# Squares built from the electrons' equations of motion: the out-of-plane π electrons of the molecule C=C=BC#N

The molecule C₃H₂BN (SMILES C=C=BC#N, with its heavy atoms numbered from the left). Bond lengths in Å: C1–C2 1.31; C4–N 1.15. We keep 4 electrons in 5 atom-centred combinations of RHF/6-31G orbitals, and freeze the other 28. They are 1 = p(C1), 2 = p(C2), 3 = p(B), 4 = p(C4), 5 = p(N). Only the Coulomb integrals (pp|qq) are kept, and the mean field of the others is included in h. Off-diagonal elements of h that are smaller than 20 millihartree are dropped.

H = Σ h_pq E_pq + ½ Σ (pq|rs) (E_pq E_rs − δ_qr E_ps), where E_pq = a†_p↑ a_q↑ + a†_p↓ a_q↓. It is defined by these rounded integrals, in units of 5 millihartree, with h_pq = h_qp and (pq|rs) = (qp|rs) = (rs|pq). Any others are zero.
h11 = −186, h22 = −206, h33 = −179, h44 = −224, h55 = −219, h12 = −32, h13 = 6, h23 = −31, h24 = 7, h34 = −28, h35 = 7, h45 = −41
(11|11) = 124, (11|22) = 68, (11|33) = 37, (11|44) = 25, (11|55) = 20, (22|22) = 130, (22|33) = 64, (22|44) = 36, (22|55) = 26, (33|33) = 103, (33|44) = 61, (33|55) = 38, (44|44) = 131, (44|55) = 76, (55|55) = 152

Proved bounds are rounded outwards, and the gaps between them come from the printed numbers. Means, estimates and other approximate numbers below are rounded one at a time, so a list of them can miss its exact total in the last digit, and one that shows as zero may just be small. The bounds and gains that are used to compare choices come from unrounded coefficients, so a proof with rounded ones can differ from them. Choices that are combined are tuned again together, so their gains do not simply add.

The aim is to bound the lowest energy E of 4 electrons from below, with one pair of squares for each spin orbital. Write a1 = a_1↑, s1↓ = 2 a†_1↓ a_1↓ − 1, z1 = E_11 − 1, T12 = E_12 + E_21 and |A|² = A†A. In these terms,
H = −563 + 26 z1 + 53 z2 + 72.5 z3 + 39.5 z4 + 17 z5 − 32 T12 + 6 T13 − 31 T23 + 7 T24 − 28 T34 + 7 T35 − 41 T45 + 62 z1² + 65 z2² + 51.5 z3² + 65.5 z4² + 76 z5² + 68 z1 z2 + 37 z1 z3 + 25 z1 z4 + 20 z1 z5 + 64 z2 z3 + 36 z2 z4 + 26 z2 z5 + 61 z3 z4 + 38 z3 z5 + 76 z4 z5

## A trial state

For an upper bound use a Gutzwiller state ψ. Start from the determinant with these molecular orbitals, given as unnormalized combinations of orbitals 1 to 5:
two electrons in each of (20, 15, 6, 0, −1) and (−1, 0, 4, 14, 20)
Expand it in occupations of the original orbitals, and multiply each term by g_p for every doubly occupied p, with g = (0.4, 1, 0.7, 1, 0.45).
Summing exactly over its determinants gives, after rounding,
⟨z⟩ ≈ (−0.14, −0.01, −0.78, −0.03, −0.05), with the variances (0.29, 0.35, 0.19, 0.34, 0.31)
⟨T12⟩ ≈ 1.67, ⟨T13⟩ ≈ 0.62, ⟨T23⟩ ≈ 0.76, ⟨T24⟩ ≈ −0.02, ⟨T34⟩ ≈ 0.53, ⟨T35⟩ ≈ 0.45, ⟨T45⟩ ≈ 1.78
and E ≤ −697.48.

## The squares

The commutator [a_p, H] is a sum of hops h_pq a_q, plus a_p times the potential of the other electrons. Take an operator of that form, with adjustable coefficients:
B_p = (φ_p + Δ_p s_p↓) a_p + Σ f_pq a_q, with φ_p = v_p + Σ Λ_pq z_q, and both sums over q ≠ p.
If B_p were exactly [a_p, H − μN], and removing an electron from p and adding one to it each cost a sharp energy w, measured from the chemical potential μ, then w a_p + B_p and w a_p† − B_p† would both annihilate the ground state. Scaling w and B_p together only changes the weight of their squares, so our w needn't be that energy. So let G_p be (|w a_p + B_p|² + |w a_p† − B_p†|²)/4w, plus the same with the spins exchanged. Its terms with six fermion operators cancel, and expanding gives
G_p = w/2 + ½ Σ f_pq (1 − Λ_pq/2w) T_pq + Δ_p (2 z_p² − 1) + (1 + Δ_p/w) φ_p z_p + (Σ f_pq² + Δ_p² + φ_p²)/2w ≥ 0.
We allow an f_pq only where h_pq isn't zero. Then f_pq + f_qp ≈ 2 h_pq would pay for a whole hop, though it is usually best to pay for only part. Each Δ_p takes 2 Δ_p z_p² out of the repulsion, and the constant is least when w² ≈ Σ f_pq² + Δ_p² + v_p². Whatever hopping is left over can still be bounded by filling levels, and whatever repulsion is left over can be dropped, so long as it stays positive.

## Using only each orbital's own repulsion

Begin with every Λ = 0. For charges that add up to zero, the repulsion is at least about 19.2 Σ z², so equal Δ could be at most about 9.6. Tuning all the coefficients numerically, and keeping the best of five attempts after rounding, gives
w1 = 29.2, B1 = (9.4 + 18.2 s1↓) a1 − 21.4 a2 − 6.7 a3
w2 = 19.8, B2 = (3.6 + 9.1 s2↓) a2 − 14.4 a1 − 9.6 a3 − 1.2 a4
w3 = 14, B3 = (11.5 + 8.1 s3↓) a3 − 3.2 a1 − 6.8 a2 − 5.9 a4 − 2 a5
w4 = 22.1, B4 = (2.2 + 8.5 s4↓) a4 − 1.4 a2 − 9.2 a3 − 18.1 a5
w5 = 40.6, B5 = (5.5 + 22.3 s5↓) a5 − 5.9 a3 − 33.2 a4

Expanded and rounded, without the terms that round to zero, these give
G1 ≈ 12.2 + 15.3 z1 − 10.7 T12 − 3.4 T13 + 36.4 z1²
G2 ≈ 10.8 + 5.3 z2 − 7.2 T12 − 4.8 T23 − 0.6 T24 + 18.2 z2²
G3 ≈ 9.4 + 18.2 z3 − 1.6 T13 − 3.4 T23 − 3 T34 − T35 + 16.2 z3²
G4 ≈ 13.7 + 3 z4 − 0.7 T24 − 4.6 T34 − 9.1 T45 + 17 z4²
G5 ≈ 18.5 + 8.5 z5 − 3 T35 − 16.6 T45 + 44.6 z5²

What the unrounded G leave is
H − Σ G ≈ −627.5 + 10.7 z1 + 47.7 z2 + 54.3 z3 + 36.5 z4 + 8.5 z5 − 14.1 T12 + 11 T13 − 22.8 T23 + 8.3 T24 − 20.5 T34 + 11 T35 − 15.4 T45 + 25.6 z1² + 46.8 z2² + 35.3 z3² + 48.5 z4² + 31.4 z5² + 68 z1 z2 + 37 z1 z3 + 25 z1 z4 + 20 z1 z5 + 64 z2 z3 + 36 z2 z4 + 26 z2 z5 + 61 z3 z4 + 38 z3 z5 + 76 z4 z5
Exact elimination shows that its quadratic part W(z), before rounding, is nonnegative for charges that add up to zero, so we can drop the square W(z − m), with the tuned centre m = (−0.14, −0.21, −0.45, −0.14, −0.06), which has the same sum as z. With the unrounded coefficients, that leaves a constant of at least −549.02 and a matrix of terms in the E_pq whose eigenvalues, rounded down, are −44.34, −39.15, −39.08, −14.3 and 29.62. Filling the lowest gives E ≥ −549.02 − 2·44.34 − 2·39.15 = −716.

The lower bound is at most 18.52 below the upper bound. Evaluating each nonnegative part in ψ shows where that slack lies.

| part | slack |
| --- | --- |
| G1 | 1.32 |
| G2 | 1.40 |
| G3 | 2.44 |
| G4 | 0.79 |
| G5 | 1.15 |
| the dropped square W(z − m) | 7.35 |
| the one-electron part, above its minimum | 4.06 |
| rounding of the total and of the rows above | 0.01 |

## Adding the other orbitals' charges

The Δ are limited by the patterns of charges on which W nearly vanishes, and it is smallest on about (−0.7, 1.0, −0.6, 0.4, −0.1). These squares make each charge fluctuate, but say nothing about how different charges are correlated, so the bound acts as if they fluctuated together in the cheapest way. A term Λ_pq lets G_p limit the covariance of z_p and z_q, so it should help most where the covariance that the bound assumes is furthest from that in ψ. The table has every pair. The last column is the gain from allowing that pair's two Λ (computed, allowing several squares for each orbital, and not proved).

| pair | covariance that the bound assumes | in ψ | gain |
| --- | --- | --- | --- |
| 1–2 | −0.20 | −0.25 | 0.33 |
| 1–3 | 0.08 | −0.03 | 0.61 |
| 1–4 | 0.01 | 0.00 | 0.00 |
| 1–5 | −0.07 | 0.00 | 0.38 |
| 2–3 | −0.17 | −0.09 | 1.14 |
| 2–4 | 0.12 | 0.00 | 0.21 |
| 2–5 | −0.02 | 0.00 | 0.01 |
| 3–4 | −0.18 | −0.04 | 1.51 |
| 3–5 | 0.11 | −0.02 | 0.68 |
| 4–5 | −0.24 | −0.29 | 0.35 |

A pair can help with others though not alone, so we start from all those in the table, and leave out each in turn, smallest gain first, if 90% of their combined gain remains. With several squares still allowed, all the pairs in the table would together gain about 4.26, and 1–5, 2–3, 3–4 and 3–5 alone give 3.99 of that. Tuning again as before, with just one G for each orbital, gives
w1 = 23.4, B1 = (7.2 + 15.2 s1↓ + 1.1 z5) a1 − 17 a2 − 4.3 a3
w2 = 26.9, B2 = (9.9 + 14 s2↓ + 8.5 z3) a2 − 19.5 a1 − 10.3 a3 − 1.1 a4
w3 = 27.7, B3 = (30.4 + 20.9 s3↓ + 4.7 z2 + 27.3 z4 + 26.6 z5) a3 − 5.1 a1 − 11.5 a2 − 5.8 a4 − 1.9 a5
w4 = 31.6, B4 = (3.6 + 13 s4↓ + 0.6 z3) a4 − 1.3 a2 − 13 a3 − 25.5 a5
w5 = 34.4, B5 = (1.2 + 19.3 s5↓ + 2.1 z1 − 8 z3) a5 − 5.1 a3 − 27.8 a4

Expanded and rounded, without the terms that round to zero, these give
G1 ≈ 9.1 + 11.9 z1 + 0.3 z5 − 8.5 T12 − 2.2 T13 + 30.4 z1² + 1.8 z1 z5
G2 ≈ 14 + 15.1 z2 + 3.1 z3 − 9.8 T12 − 4.3 T23 − 0.6 T24 + 28 z2² + 1.3 z3² + 12.9 z2 z3
G3 ≈ 21 + 5.2 z2 + 53.3 z3 + 30 z4 + 29.2 z5 − 2.6 T13 − 5.3 T23 − 1.5 T34 − 0.5 T35 + 0.4 z2² + 41.8 z3² + 13.5 z4² + 12.8 z5² + 8.2 z2 z3 + 4.6 z2 z4 + 4.5 z2 z5 + 47.9 z3 z4 + 46.7 z3 z5 + 26.2 z4 z5
G4 ≈ 18.7 + 0.1 z3 + 5.1 z4 − 0.7 T24 − 6.4 T34 − 12.8 T45 + 26 z4² + 0.8 z3 z4
G5 ≈ 14.9 + 0.1 z1 − 0.3 z3 + 1.9 z5 − 2.8 T35 − 13.9 T45 + 0.1 z1² + 0.9 z3² + 38.6 z5² − 0.5 z1 z3 + 3.3 z1 z5 − 12.5 z3 z5

What the unrounded G leave is
H − Σ G ≈ −640.8 + 14 z1 + 32.8 z2 + 16.2 z3 + 4.5 z4 − 14.4 z5 − 13.8 T12 + 10.7 T13 − 21.4 T23 + 8.2 T24 − 20.1 T34 + 10.3 T35 − 14.4 T45 + 31.5 z1² + 36.6 z2² + 7.4 z3² + 26 z4² + 24.6 z5² + 68 z1 z2 + 37.5 z1 z3 + 25 z1 z4 + 14.9 z1 z5 + 42.8 z2 z3 + 31.4 z2 z4 + 21.5 z2 z5 + 12.3 z3 z4 + 3.8 z3 z5 + 49.8 z4 z5
Exact elimination shows that its quadratic part W(z), before rounding, is nonnegative for charges that add up to zero, so we can drop the square W(z − m), with the tuned centre m = (−0.23, −0.04, −0.59, −0.02, −0.12), which has the same sum as z. With the unrounded coefficients, that leaves a constant of at least −563.32 and a matrix of terms in the E_pq whose eigenvalues, rounded down, are −40.05, −34.8, −34.78, −11.55 and 31.12. Filling the lowest gives E ≥ −563.32 − 2·40.05 − 2·34.8 = −713.02.

The lower bound is at most 15.54 below the upper bound. Evaluating each nonnegative part in ψ shows where that slack lies.

| part | slack |
| --- | --- |
| G1 | 1.28 |
| G2 | 1.52 |
| G3 | 3.97 |
| G4 | 1.16 |
| G5 | 1.59 |
| the dropped square W(z − m) | 2.29 |
| the one-electron part, above its minimum | 3.72 |
| rounding of the total and of the rows above | 0.01 |

## Result

So −713.02 ≤ E ≤ −697.48 is proved for this Hamiltonian. The window is 15.54 wide (about 78 millihartree). Diagonalizing in floating point gives E ≈ −697.89, which isn't part of the proof.

# The same method for the out-of-plane π electrons of the molecule C=C=BC#N with its C4–N bond stretched to 1.35 Å

The molecule C₃H₂BN (SMILES C=C=BC#N, with its heavy atoms numbered from the left), with its C4–N bond stretched from 1.15 to 1.35 Å. Bond lengths in Å: C1–C2 1.31. We keep 4 electrons in 5 atom-centred combinations of RHF/6-31G orbitals, and freeze the other 28. They are 1 = p(C1), 2 = p(C2), 3 = p(B), 4 = p(C4), 5 = p(N). Only the Coulomb integrals (pp|qq) are kept, and the mean field of the others is included in h. Off-diagonal elements of h that are smaller than 20 millihartree are dropped.

H = Σ h_pq E_pq + ½ Σ (pq|rs) (E_pq E_rs − δ_qr E_ps), where E_pq = a†_p↑ a_q↑ + a†_p↓ a_q↓. It is defined by these rounded integrals, in units of 5 millihartree, with h_pq = h_qp and (pq|rs) = (qp|rs) = (rs|pq). Any others are zero.
h11 = −188, h22 = −209, h33 = −179, h44 = −221, h55 = −203, h12 = −32, h13 = 5, h23 = −31, h24 = 6, h34 = −27, h35 = 5, h45 = −29
(11|11) = 124, (11|22) = 68, (11|33) = 37, (11|44) = 25, (11|55) = 19, (22|22) = 130, (22|33) = 64, (22|44) = 36, (22|55) = 25, (33|33) = 103, (33|44) = 61, (33|55) = 36, (44|44) = 126, (44|55) = 68, (55|55) = 146

The aim is to bound the lowest energy E of 4 electrons from below, with one pair of squares for each spin orbital. Write a1 = a_1↑, s1↓ = 2 a†_1↓ a_1↓ − 1, z1 = E_11 − 1, T12 = E_12 + E_21 and |A|² = A†A. In these terms,
H = −561 + 23 z1 + 49 z2 + 70.5 z3 + 32 z4 + 18 z5 − 32 T12 + 5 T13 − 31 T23 + 6 T24 − 27 T34 + 5 T35 − 29 T45 + 62 z1² + 65 z2² + 51.5 z3² + 63 z4² + 73 z5² + 68 z1 z2 + 37 z1 z3 + 25 z1 z4 + 19 z1 z5 + 64 z2 z3 + 36 z2 z4 + 25 z2 z5 + 61 z3 z4 + 36 z3 z5 + 68 z4 z5

## A trial state

For an upper bound use a Gutzwiller state ψ. Start from the determinant with these molecular orbitals, given as unnormalized combinations of orbitals 1 to 5:
two electrons in each of (50, 36, 15, 1, −3) and (−2, 0, 11, 34, 50)
Expand it in occupations of the original orbitals, and multiply each term by g_p for every doubly occupied p, with g = (0.4, 1, 0.75, 1, 0.3).
Summing exactly over its determinants gives, after rounding,
⟨z⟩ ≈ (−0.12, −0.04, −0.75, 0.02, −0.12), with the variances (0.29, 0.35, 0.21, 0.29, 0.24)
⟨T12⟩ ≈ 1.67, ⟨T13⟩ ≈ 0.63, ⟨T23⟩ ≈ 0.76, ⟨T24⟩ ≈ −0.01, ⟨T34⟩ ≈ 0.64, ⟨T35⟩ ≈ 0.45, ⟨T45⟩ ≈ 1.61
and E ≤ −673.57.

## Using only each orbital's own repulsion

Begin with every Λ = 0. For charges that add up to zero, the repulsion is at least about 18.9 Σ z², so equal Δ could be at most about 9.5. Tuning all the coefficients numerically, and keeping the best of five attempts after rounding, gives
w1 = 30, B1 = (8.9 + 18.5 s1↓) a1 − 22.2 a2 − 6.4 a3
w2 = 19.9, B2 = (3.4 + 8.6 s2↓) a2 − 14.7 a1 − 9.7 a3 − 2 a4
w3 = 15.7, B3 = (11.8 + 8.3 s3↓) a3 − 3.4 a1 − 7.7 a2 − 7.7 a4 − 2.1 a5
w4 = 18.7, B4 = (1.1 + 8.6 s4↓) a4 − 1.9 a2 − 9.2 a3 − 13.7 a5
w5 = 35.2, B5 = (9.7 + 23.2 s5↓) a5 − 4.7 a3 − 25.7 a4

Expanded and rounded, without the terms that round to zero, these give
G1 ≈ 12.4 + 14.4 z1 − 11.1 T12 − 3.2 T13 + 37 z1²
G2 ≈ 11.4 + 4.9 z2 − 7.4 T12 − 4.9 T23 − T24 + 17.2 z2²
G3 ≈ 10.5 + 18 z3 − 1.7 T13 − 3.9 T23 − 3.9 T34 − 1.1 T35 + 16.6 z3²
G4 ≈ 10.1 + 1.6 z4 − T24 − 4.6 T34 − 6.9 T45 + 17.2 z4²
G5 ≈ 13.1 + 16.1 z5 − 2.4 T35 − 12.9 T45 + 46.4 z5²

What the unrounded G leave is
H − Σ G ≈ −618.5 + 8.6 z1 + 44.1 z2 + 52.5 z3 + 30.4 z4 + 1.9 z5 − 13.6 T12 + 9.9 T13 − 22.3 T23 + 8 T24 − 18.6 T34 + 8.4 T35 − 9.3 T45 + 25 z1² + 47.8 z2² + 34.9 z3² + 45.8 z4² + 26.6 z5² + 68 z1 z2 + 37 z1 z3 + 25 z1 z4 + 19 z1 z5 + 64 z2 z3 + 36 z2 z4 + 25 z2 z5 + 61 z3 z4 + 36 z3 z5 + 68 z4 z5
Exact elimination shows that its quadratic part W(z), before rounding, is nonnegative for charges that add up to zero, so we can drop the square W(z − m), with the tuned centre m = (−0.04, −0.38, −0.24, −0.32, −0.02), which has the same sum as z. With the unrounded coefficients, that leaves a constant of at least −511.04 and a matrix of terms in the E_pq whose eigenvalues, rounded down, are −47.68, −43.41, −43.33, −24.87 and 20.74. Filling the lowest gives E ≥ −511.04 − 2·47.68 − 2·43.41 = −693.22.

The lower bound is at most 19.65 below the upper bound.

| part | slack |
| --- | --- |
| G1 | 1.36 |
| G2 | 1.29 |
| G3 | 2.76 |
| G4 | 1.25 |
| G5 | 1.19 |
| the dropped square W(z − m) | 7.63 |
| the one-electron part, above its minimum | 4.16 |
| rounding of the total and of the rows above | 0.01 |

## Adding the other orbitals' charges

The Δ are limited by the patterns of charges on which W nearly vanishes, and it is smallest on about (0.3, 0.1, −0.5, 1.0, −0.9). The table has every pair. The last column is the gain from allowing that pair's two Λ (computed, allowing several squares for each orbital, and not proved).

| pair | covariance that the bound assumes | in ψ | gain |
| --- | --- | --- | --- |
| 1–2 | −0.21 | −0.25 | 0.37 |
| 1–3 | 0.11 | −0.03 | 0.75 |
| 1–4 | −0.03 | 0.00 | 0.03 |
| 1–5 | −0.05 | 0.00 | 0.28 |
| 2–3 | −0.19 | −0.09 | 1.48 |
| 2–4 | 0.15 | −0.01 | 0.41 |
| 2–5 | −0.02 | 0.00 | 0.02 |
| 3–4 | −0.19 | −0.06 | 1.46 |
| 3–5 | 0.10 | −0.02 | 0.58 |
| 4–5 | −0.19 | −0.22 | 0.25 |

A pair can help with others though not alone, so we start from all those in the table, and leave out each in turn, smallest gain first, if 90% of their combined gain remains. With several squares still allowed, all the pairs in the table would together gain about 4.42, and 1–3, 2–3, 2–4 and 3–4 alone give 4.23 of that. Tuning again as before, with just one G for each orbital, gives
w1 = 22.4, B1 = (3.6 + 13.9 s1↓ − 6.8 z3) a1 − 16.4 a2 − 5.3 a3
w2 = 31.8, B2 = (7.8 + 15.1 s2↓ + 4.3 z3 + 1.3 z4) a2 − 23.2 a1 − 14.5 a3 − 2.2 a4
w3 = 30.1, B3 = (34.2 + 22.4 s3↓ + 24.5 z1 + 27.4 z2 + 6 z4) a3 − 3.7 a1 − 8 a2 − 12.4 a4 − 2.9 a5
w4 = 28.5, B4 = (7.7 + 14.9 s4↓ + 2 z2 + 10.9 z3) a4 − 1.9 a2 − 10.6 a3 − 20.7 a5
w5 = 27.7, B5 = (7.3 + 18.6 s5↓) a5 − 2.7 a3 − 20.2 a4

Expanded and rounded, without the terms that round to zero, these give
G1 ≈ 8.5 + 5.8 z1 − 1.1 z3 − 8.2 T12 − 3.1 T13 + 27.8 z1² + z3² − 11 z1 z3
G2 ≈ 17.2 + 11.5 z2 + 1.1 z3 + 0.3 z4 − 11.6 T12 − 6.8 T23 − 1.1 T24 + 30.2 z2² + 0.3 z3² + 6.3 z2 z3 + 1.9 z2 z4 + 0.2 z3 z4
G3 ≈ 24.4 + 27.8 z1 + 31.1 z2 + 59.7 z3 + 6.8 z4 − 1.1 T13 − 2.2 T23 − 5.6 T34 − 1.5 T35 + 10 z1² + 12.5 z2² + 44.8 z3² + 0.6 z4² + 22.3 z1 z2 + 42.7 z1 z3 + 4.9 z1 z4 + 47.8 z2 z3 + 5.5 z2 z4 + 10.5 z3 z4
G4 ≈ 13.8 + 0.5 z2 + 2.9 z3 + 11.7 z4 − 0.9 T24 − 4.3 T34 − 10.4 T45 + 0.1 z2² + 2.1 z3² + 29.8 z4² + 0.8 z2 z3 + 3 z2 z4 + 16.6 z3 z4
G5 ≈ 10 + 12.2 z5 − 1.4 T35 − 10.1 T45 + 37.2 z5²

What the unrounded G leave is
H − Σ G ≈ −634.9 − 10.7 z1 + 5.8 z2 + 7.9 z3 + 13.1 z4 + 5.8 z5 − 12.2 T12 + 9.1 T13 − 22.1 T23 + 8 T24 − 17.1 T34 + 7.8 T35 − 8.6 T45 + 24.2 z1² + 22.3 z2² + 3.3 z3² + 32.6 z4² + 35.8 z5² + 45.7 z1 z2 + 5.3 z1 z3 + 20.1 z1 z4 + 19 z1 z5 + 9.1 z2 z3 + 25.6 z2 z4 + 25 z2 z5 + 33.8 z3 z4 + 36 z3 z5 + 68 z4 z5
Exact elimination shows that its quadratic part W(z), before rounding, is nonnegative for charges that add up to zero, so we can drop the square W(z − m), with the tuned centre m = (−0.11, −0.29, −0.13, −0.25, −0.22), which has the same sum as z. With the unrounded coefficients, that leaves a constant of at least −503.17 and a matrix of terms in the E_pq whose eigenvalues, rounded down, are −48.95, −44.61, −44.57, −28.43 and 16.6. Filling the lowest gives E ≥ −503.17 − 2·48.95 − 2·44.61 = −690.29.

The lower bound is at most 16.72 below the upper bound.

| part | slack |
| --- | --- |
| G1 | 1.65 |
| G2 | 1.86 |
| G3 | 3.71 |
| G4 | 1.39 |
| G5 | 1.07 |
| the dropped square W(z − m) | 3.41 |
| the one-electron part, above its minimum | 3.62 |
| rounding of the total and of the rows above | 0.01 |

## Result

So −690.29 ≤ E ≤ −673.57 is proved for this Hamiltonian. The window is 16.72 wide (about 84 millihartree). Diagonalizing in floating point gives E ≈ −673.91, which isn't part of the proof.

# The same method for the out-of-plane π electrons of the molecule C=C=BC#N with its C4–N bond stretched to 1.65 Å

The molecule C₃H₂BN (SMILES C=C=BC#N, with its heavy atoms numbered from the left), with its C4–N bond stretched from 1.15 to 1.65 Å. Bond lengths in Å: C1–C2 1.31; B–C4 1.47. We keep 4 electrons in 5 atom-centred combinations of RHF/6-31G orbitals, and freeze the other 28. They are 1 = p(C1), 2 = p(C2), 3 = p(B), 4 = p(C4), 5 = p(N). Only the Coulomb integrals (pp|qq) are kept, and the mean field of the others is included in h. Off-diagonal elements of h that are smaller than 20 millihartree are dropped.

H = Σ h_pq E_pq + ½ Σ (pq|rs) (E_pq E_rs − δ_qr E_ps), where E_pq = a†_p↑ a_q↑ + a†_p↓ a_q↓. It is defined by these rounded integrals, in units of 5 millihartree, with h_pq = h_qp and (pq|rs) = (qp|rs) = (rs|pq). Any others are zero.
h11 = −195, h22 = −220, h33 = −188, h44 = −224, h55 = −158, h12 = −32, h13 = 5, h23 = −31, h24 = 6, h34 = −26, h45 = −17
(11|11) = 123, (11|22) = 68, (11|33) = 37, (11|44) = 25, (11|55) = 18, (22|22) = 130, (22|33) = 63, (22|44) = 36, (22|55) = 23, (33|33) = 103, (33|44) = 60, (33|55) = 33, (44|44) = 122, (44|55) = 59, (55|55) = 145

The aim is to bound the lowest energy E of 4 electrons from below, with one pair of squares for each spin orbital. Write a1 = a_1↑, s1↓ = 2 a†_1↓ a_1↓ − 1, z1 = E_11 − 1, T12 = E_12 + E_21 and |A|² = A†A. In these terms,
H = −563 + 14.5 z1 + 35 z2 + 56.5 z3 + 17 z4 + 47.5 z5 − 32 T12 + 5 T13 − 31 T23 + 6 T24 − 26 T34 − 17 T45 + 61.5 z1² + 65 z2² + 51.5 z3² + 61 z4² + 72.5 z5² + 68 z1 z2 + 37 z1 z3 + 25 z1 z4 + 18 z1 z5 + 63 z2 z3 + 36 z2 z4 + 23 z2 z5 + 60 z3 z4 + 33 z3 z5 + 59 z4 z5

## A trial state

For an upper bound use a Gutzwiller state ψ. Start from the determinant with these molecular orbitals, given as unnormalized combinations of orbitals 1 to 5:
two electrons in each of (25, 18, 7, 0, −1) and (−5, 1, 21, 50, 33)
Expand it in occupations of the original orbitals, and multiply each term by g_p for every doubly occupied p, with g = (0.4, 1, 0.75, 0.8, 0.3).
Summing exactly over its determinants gives, after rounding,
⟨z⟩ ≈ (−0.10, −0.02, −0.63, 0.22, −0.48), with the variances (0.29, 0.34, 0.28, 0.35, 0.27)
⟨T12⟩ ≈ 1.69, ⟨T13⟩ ≈ 0.51, ⟨T23⟩ ≈ 0.70, ⟨T24⟩ ≈ −0.05, ⟨T34⟩ ≈ 1.06, ⟨T45⟩ ≈ 1.43
and E ≤ −656.00.

## Using only each orbital's own repulsion

Begin with every Λ = 0. For charges that add up to zero, the repulsion is at least about 19.4 Σ z², so equal Δ could be at most about 9.7. Tuning all the coefficients numerically, and keeping the best of five attempts after rounding, gives
w1 = 30.6, B1 = (6.2 + 18.2 s1↓) a1 − 24 a2 − 4.1 a3
w2 = 21.6, B2 = (1.9 + 8.3 s2↓) a2 − 17 a1 − 10.4 a3 − 0.9 a4
w3 = 17.7, B3 = (10.7 + 8.3 s3↓) a3 − 2.4 a1 − 8.5 a2 − 11.2 a4
w4 = 20.1, B4 = (−2.9 + 9.8 s4↓) a4 − 0.8 a2 − 12.7 a3 − 12 a5
w5 = 33.7, B5 = (28.9 + 24.5 s5↓) a5 − 20.1 a4

Expanded and rounded, without the terms that round to zero, these give
G1 ≈ 12.8 + 9.9 z1 − 12 T12 − 2.1 T13 + 36.4 z1²
G2 ≈ 13.4 + 2.6 z2 − 8.5 T12 − 5.2 T23 − 0.5 T24 + 16.6 z2²
G3 ≈ 11.5 + 15.7 z3 − 1.2 T13 − 4.3 T23 − 5.6 T34 + 16.6 z3²
G4 ≈ 10.5 − 4.3 z4 − 0.4 T24 − 6.4 T34 − 6 T45 + 19.6 z4²
G5 ≈ 19.6 + 49.9 z5 − 10.1 T45 + 49 z5²

What the unrounded G leave is
H − Σ G ≈ −630.8 + 4.6 z1 + 32.4 z2 + 40.8 z3 + 21.3 z4 − 2.4 z5 − 11.5 T12 + 8.3 T13 − 21.6 T23 + 6.9 T24 − 14.1 T34 − T45 + 25.1 z1² + 48.4 z2² + 34.9 z3² + 41.4 z4² + 23.5 z5² + 68 z1 z2 + 37 z1 z3 + 25 z1 z4 + 18 z1 z5 + 63 z2 z3 + 36 z2 z4 + 23 z2 z5 + 60 z3 z4 + 33 z3 z5 + 59 z4 z5
Exact elimination shows that its quadratic part W(z), before rounding, is nonnegative for charges that add up to zero, so we can drop the square W(z − m), with the tuned centre m = (−0.19, −0.04, −0.38, 0.02, −0.41), which has the same sum as z. With the unrounded coefficients, that leaves a constant of at least −529.92 and a matrix of terms in the E_pq whose eigenvalues, rounded down, are −38.86, −37.38, −37.02, −26.08 and 18.44. Filling the lowest gives E ≥ −529.92 − 2·38.86 − 2·37.38 = −682.4.

The lower bound is at most 26.40 below the upper bound.

| part | slack |
| --- | --- |
| G1 | 1.35 |
| G2 | 0.99 |
| G3 | 3.16 |
| G4 | 2.09 |
| G5 | 5.69 |
| the dropped square W(z − m) | 9.52 |
| the one-electron part, above its minimum | 3.61 |
| rounding of the total and of the rows above | −0.01 |

## Adding the other orbitals' charges

The Δ are limited by the patterns of charges on which W nearly vanishes, and it is smallest on about (0.1, 0.3, −0.7, 1.0, −0.7). The table has every pair. The last column is the gain from allowing that pair's two Λ (computed, allowing several squares for each orbital, and not proved).

| pair | covariance that the bound assumes | in ψ | gain |
| --- | --- | --- | --- |
| 1–2 | −0.23 | −0.25 | 0.44 |
| 1–3 | 0.15 | −0.02 | 0.95 |
| 1–4 | −0.09 | −0.01 | 0.22 |
| 1–5 | −0.03 | −0.01 | 0.10 |
| 2–3 | −0.23 | −0.07 | 1.84 |
| 2–4 | 0.19 | −0.01 | 0.73 |
| 2–5 | −0.03 | −0.01 | 0.04 |
| 3–4 | −0.22 | −0.13 | 1.22 |
| 3–5 | 0.09 | −0.05 | 0.49 |
| 4–5 | −0.13 | −0.21 | 0.27 |

A pair can help with others though not alone, so we start from all those in the table, and leave out each in turn, smallest gain first, if 90% of their combined gain remains. With several squares still allowed, all the pairs in the table would together gain about 4.75, and 1–3, 2–3, 2–4 and 3–4 alone give 4.53 of that. Tuning again as before, with just one G for each orbital, gives
w1 = 20.4, B1 = (2.6 + 12.5 s1↓ − 4.4 z3) a1 − 15.7 a2 − 2.7 a3
w2 = 37.3, B2 = (6.1 + 16.1 s2↓ + 7.4 z3 + 2.7 z4) a2 − 28.7 a1 − 16.3 a3 − 0.4 a4
w3 = 34.6, B3 = (28.2 + 22.3 s3↓ + 24.4 z1 + 27.4 z2 + 7.3 z4) a3 − 2.7 a1 − 10.1 a2 − 18.6 a4
w4 = 27.4, B4 = (−0.1 + 15.6 s4↓ + 1.3 z2 + 9.8 z3) a4 − 0.3 a2 − 13.6 a3 − 16.1 a5
w5 = 28.4, B5 = (24.1 + 21 s5↓) a5 − 16.8 a4

Expanded and rounded, without the terms that round to zero, these give
G1 ≈ 7.9 + 4.2 z1 − 0.6 z3 − 7.9 T12 − 1.5 T13 + 25 z1² + 0.5 z3² − 7.1 z1 z3
G2 ≈ 21.1 + 8.7 z2 + 1.2 z3 + 0.4 z4 − 14.4 T12 − 7.3 T23 − 0.2 T24 + 32.2 z2² + 0.7 z3² + 0.1 z4² + 10.6 z2 z3 + 3.9 z2 z4 + 0.5 z3 z4
G3 ≈ 20.3 + 19.9 z1 + 22.3 z2 + 46.4 z3 + 5.9 z4 − 0.9 T13 − 3.1 T23 − 8.3 T34 + 8.6 z1² + 10.8 z2² + 44.6 z3² + 0.8 z4² + 19.3 z1 z2 + 40.1 z1 z3 + 5.1 z1 z4 + 45.1 z2 z3 + 5.8 z2 z4 + 12 z3 z4
G4 ≈ 10.6 − 0.2 z4 − 0.1 T24 − 5.6 T34 − 8.1 T45 + 1.8 z3² + 31.2 z4² + 0.5 z2 z3 + 2 z2 z4 + 15.4 z3 z4
G5 ≈ 16.2 + 41.9 z5 − 8.4 T45 + 42 z5²

What the unrounded G leave is
H − Σ G ≈ −639.1 − 9.6 z1 + 3.9 z2 + 9.5 z3 + 10.8 z4 + 5.6 z5 − 9.8 T12 + 7.4 T13 − 20.6 T23 + 6.3 T24 − 12.1 T34 − 0.6 T45 + 27.9 z1² + 21.9 z2² + 3.9 z3² + 28.9 z4² + 30.5 z5² + 48.7 z1 z2 + 4 z1 z3 + 19.9 z1 z4 + 18 z1 z5 + 6.9 z2 z3 + 24.3 z2 z4 + 23 z2 z5 + 32.1 z3 z4 + 33 z3 z5 + 59 z4 z5
Exact elimination shows that its quadratic part W(z), before rounding, is nonnegative for charges that add up to zero, so we can drop the square W(z − m), with the tuned centre m = (−0.05, −0.14, −0.53, 0.06, −0.34), which has the same sum as z. With the unrounded coefficients, that leaves a constant of at least −543.73 and a matrix of terms in the E_pq whose eigenvalues, rounded down, are −34.16, −33.39, −33.03, −24.25 and 18.37. Filling the lowest gives E ≥ −543.73 − 2·34.16 − 2·33.39 = −678.83.

The lower bound is at most 22.83 below the upper bound.

| part | slack |
| --- | --- |
| G1 | 1.28 |
| G2 | 1.55 |
| G3 | 5.62 |
| G4 | 2.73 |
| G5 | 4.92 |
| the dropped square W(z − m) | 3.47 |
| the one-electron part, above its minimum | 3.27 |
| rounding of the total and of the rows above | −0.01 |

## Result

So −678.83 ≤ E ≤ −656.00 is proved for this Hamiltonian. The window is 22.83 wide (about 114 millihartree). Diagonalizing in floating point gives E ≈ −656.42, which isn't part of the proof.